A ring of 20 squares around 1/6 of a flux quantum

· A · · · · ·
B C D E · · ·
F G ○ H I J K
L M ○ ○ N O ·
P Q R S T · ·

A flux f = 1/6 threads the hole ○, and the lettered unit squares are field-free, with Neumann walls. Bound the lowest eigenvalue λ₁ of the continuum magnetic Laplacian.

Bounds, including those on the difference between two levels, are rounded outwards (lower ones down, upper ones up). Gaps and that difference come from the printed bounds.

For an upper bound, let ψ have constant modulus, and let its phase change only across the strips from the hole to the outside: D, R and S of length 1; EH, FG, LM and NO of length 2; HIJK of length 4. They cross at right angles in H, and add like resistors, to Σ1/length = 21/4, so λ₁ ≤ (π/3)²/(20×21/4) ≤ 0.0105.

From below, split ψ into its means on the squares and a remainder, which costs at least π². That gives 1/λ₁ ≤ 1/a + 1/π², where a is the lowest level of the squares' graph Laplacian, with the phase π/3 on QR. Less 0.00513, that matrix has these Gaussian pivots:

square | neighbours | diagonal | pivot
A | C | 0.99487 | 0.995
B | C F | 1.99487 | 1.995
C | A B D G | 3.99487 | 2.488
D | C E | 1.99487 | 1.593
E | D H | 1.99487 | 1.367
F | B G L | 2.99487 | 2.355
G | C F M | 2.99487 | 1.754
H | E I | 1.99487 | 1.228
I | H J N | 2.99487 | 2.181
J | I K O | 2.99487 | 2.536
K | J | 0.99487 | 0.601
L | F M P | 2.99487 | 2.388
M | G L Q | 2.99487 | 1.666
N | I O T | 2.99487 | 2.392
O | J N | 1.99487 | 0.631
P | L Q | 1.99487 | 1.384
Q | M P R | 2.99487 | 1.090
R | Q S | 1.99487 | 1.078
S | R T | 1.99487 | 1.067
T | N S | 1.99487 | 0.00017

All 20 are positive, so a > 0.00513 and λ₁ ≥ 0.00512. On Crouzeix–Raviart triangles of diameter h:

h | edges | Liu's bound | linear Ritz | gap/Ritz | time
1 | 136 | 0.00580 | 0.00742 | 22% | 20 ms
1/2 | 512 | 0.00620 | 0.00686 | 9.6% | 30 ms
1/4 | 1984 | 0.00638 | 0.00664 | 3.9% | 50 ms
1/8 | 7808 | 0.00645 | 0.00656 | 1.7% | 0.2 s

Given Liu's bound on a higher level, Lehmann–Goerisch with quartic elements encloses two.

f | graph bound | given | λ₁ | λ₂ | strips' bound
1/16 | 0.000725 | λ₃ ≥ 0.355 | 0.0009192 to 0.0009193 | 0.1487 to 0.1488 | π²/6720 ≤ 0.00147
1/8 | 0.00288 | λ₃ ≥ 0.364 | 0.003668 to 0.003669 | 0.1407 to 0.1409 | π²/1680 ≤ 0.00588
1/6 | 0.00512 | λ₃ ≥ 0.372 | 0.006504 to 0.006505 | 0.1333 to 0.1334 | π²/945 ≤ 0.0105
1/4 | 0.0113 | λ₃ ≥ 0.391 | 0.01452 to 0.01453 | 0.1153 to 0.1154 | π²/420 ≤ 0.0235
3/8 | 0.0251 | λ₃ ≥ 0.417 | 0.03196 to 0.03197 | 0.08580 to 0.08581 | 3π²/560 ≤ 0.0529
7/16 | 0.0332 | λ₃ ≥ 0.425 | 0.04248 to 0.04249 | 0.07190 to 0.07191 | 7π²/960 ≤ 0.0720
1/2 | 0.0390 | λ₃ ≥ 0.428 | 0.05010 to 0.05011 | 0.06313 to 0.06314 | π²/105 ≤ 0.0940

At f = 1/2 they avoid crossing by 0.0130 to 0.0131, and the lower quartic state has these probabilities, in percent and uncertified:

  · 9.5   ·   ·   ·   ·   ·
9.4 8.9 7.2 5.3   ·   ·   ·
8.8 8.5   ○ 3.7 2.2 1.8 1.8
7.9 7.2   ○   ○ 0.9 1.3   ·
7.1 5.5 2.5 0.4 0.1   ·   ·